Closed-walk bounds for the Γ-matrix Kitaev model on the pendant-spin lonsdaleite lattice, K = (2, 2, 3)

Spins 3/2, each with five anticommuting Hermitian matrices Γ that square to 1, sit on the infinite lonsdaleite lattice with one extra site hanging from every site. Its 3D cell has eight sites (A1 to A4, B1 to B4), and A2(−1,0,0) is A2 shifted by (−1,0,0) cells. Each cell's twelve bonds form three symmetry classes:
class 1, K₁ = 2: A1–A2, A1–A2(−1,0,0), A1–A2(0,1,0), A3–A4, A3–A4(−1,0,0), A3–A4(0,1,0) (making sheets)
class 2, K₂ = 2: A1–A3, A2–A4(0,0,−1) (making dimers)
class 3, K₃ = 3: A1–B1, A2–B3, A3–B4, A4–B2 (to the pendant sites, making dimers)
A site uses a different Γ for each of its bonds in H = Σ K ΓᵢΓⱼ. Bound the ground-state energy per site, e, without assuming a flux sector.

Bounds are rounded outwards (lower ones down, upper ones up). Gaps come from the printed bounds.

Kitaev's mapping turns H into free Majorana fermions with conserved bond signs uᵢⱼ = −uⱼᵢ = ±1. For the best signs, e = −⟨|ε|⟩/2, averaged over the eigenvalues ε of Mᵢⱼ = iKuᵢⱼ. Row sums show |ε| ≤ 11. The moments μₙ = ⟨εⁿ⟩ count closed walks, and odd loops cancel against their reverses. Let w₁, w₂, w₃ be the mean product of iu around these loops, from −1 (π flux) to 1:
w₁: A1–A2–A1(1,0,0)–A3(1,0,0)–A4–A3, six hexagons a cell
w₂: A1–A2–A1(1,0,0)–A2(1,1,0)–A1(1,1,0)–A2(0,1,0), two hexagons a cell
w₃: A1–A3–A4–A3(1,0,0)–A1(1,0,0)–A2(1,1,0)–A1(1,1,0)–A2(0,1,0), twelve octagons a cell
With ΣK² = 25 at A1 and 9 at B1,
  μ₂ = 17
  μ₄ = 593
  μ₆ = 26081 + 576w₁ + 192w₂
  μ₈ = 1265057 + 96768w₁ + 32256w₂ + 6144w₃
  μ₁₀ = 64853297 + 10342080w₁ + 3447360w₂ + 1290240w₃ + 245760v
where −1 ≤ v ≤ 1 averages the 96 further loops a cell that 10 steps can trace.

Cauchy–Schwarz gives e ≥ −√μ₂/2 ≥ −2.0616. An even polynomial that touches t = |ε| from above at 3 and 7 uses more:
  53361 + 9223t² − 137t⁴ + t⁶ − 42000t = (t − 3)²(t − 7)²(121 + 20t + t²) ≥ 0.
Averaging gives 42000⟨|ε|⟩ ≤ 154992 + 576w₁ + 192w₂, which is at most 155760, at w₁ = 1 and w₂ = 1. So e ≥ −649/350 > −1.8543.

For a trial sector, take u = 1 along each bond as listed, but −1 on A1–A2 and A3–A4, repeated in every cell. Then w₁ = 1, w₂ = 1 and w₃ = 1, and this sector has μ₄ = 593 and μ₆ = 26849. Hölder's inequality gives e ≤ −√(μ₂³/μ₄)/2 ≤ −1.4391, and polynomials under |ε| of degree 8, 12 and 32 give −1.6158, −1.6965 and −1.7837. An uncertified band sum is −1.7883.

Any even polynomial above |ε| on [0, 11] bounds e from below once every loop is given its worst flux. A linear program picks one of each degree, and Sturm's theorem checks it. The last two columns describe the uncertified optimum, and like the gap they use the loop relations.
degree | loop types | e ≥ | with loop relations | relative gap to −1.7837 | touches at t | w₁, w₂, w₃
2 | 0 | −2.0616 | −2.0616 | 16% | 4.1 | –
4 | 0 | −1.9751 | −1.9751 | 11% | 3.8, 11.0 | –
6 | 2 | −1.8511 | −1.8511 | 3.8% | 2.7, 6.9 | 1, 1
8 | 3 | −1.8370 | −1.8352 | 2.9% | 2.5, 6.6, 11.0 | 1, 1, 1
10 | 12 | −1.8076 | −1.8063 | 1.3% | 2.1, 5.5, 7.8 | 0.47, 0.21, 0.74
12 | 34 | −1.8042 | −1.8025 | 1.1% | 2.0, 5.3, 7.6, 11.0 | 0.50, 0.25, 0.75
14 | 185 | −1.7981 | −1.7959 | 0.68% | 1.9, 4.6, 6.9, 8.0 | 0.07, 0.07, 0.07
Loops of types 1 and 2 merge into one of type 3, whose sign is their product. That relation requires w₁ + w₂ − w₃ ≤ 1. Without the relations, the optimum at degree 8 has w₁ = 1, w₂ = 1 and w₃ = −1, which makes the left side 3.

The best lower bound is the table's entry for degree 14 with loop relations, from a separate polynomial that isn't printed. So −1.7959 ≤ e ≤ −1.7837. The 0.0122 between the bounds is too wide for this energy argument to fix the sign of w₁, w₂ or w₃.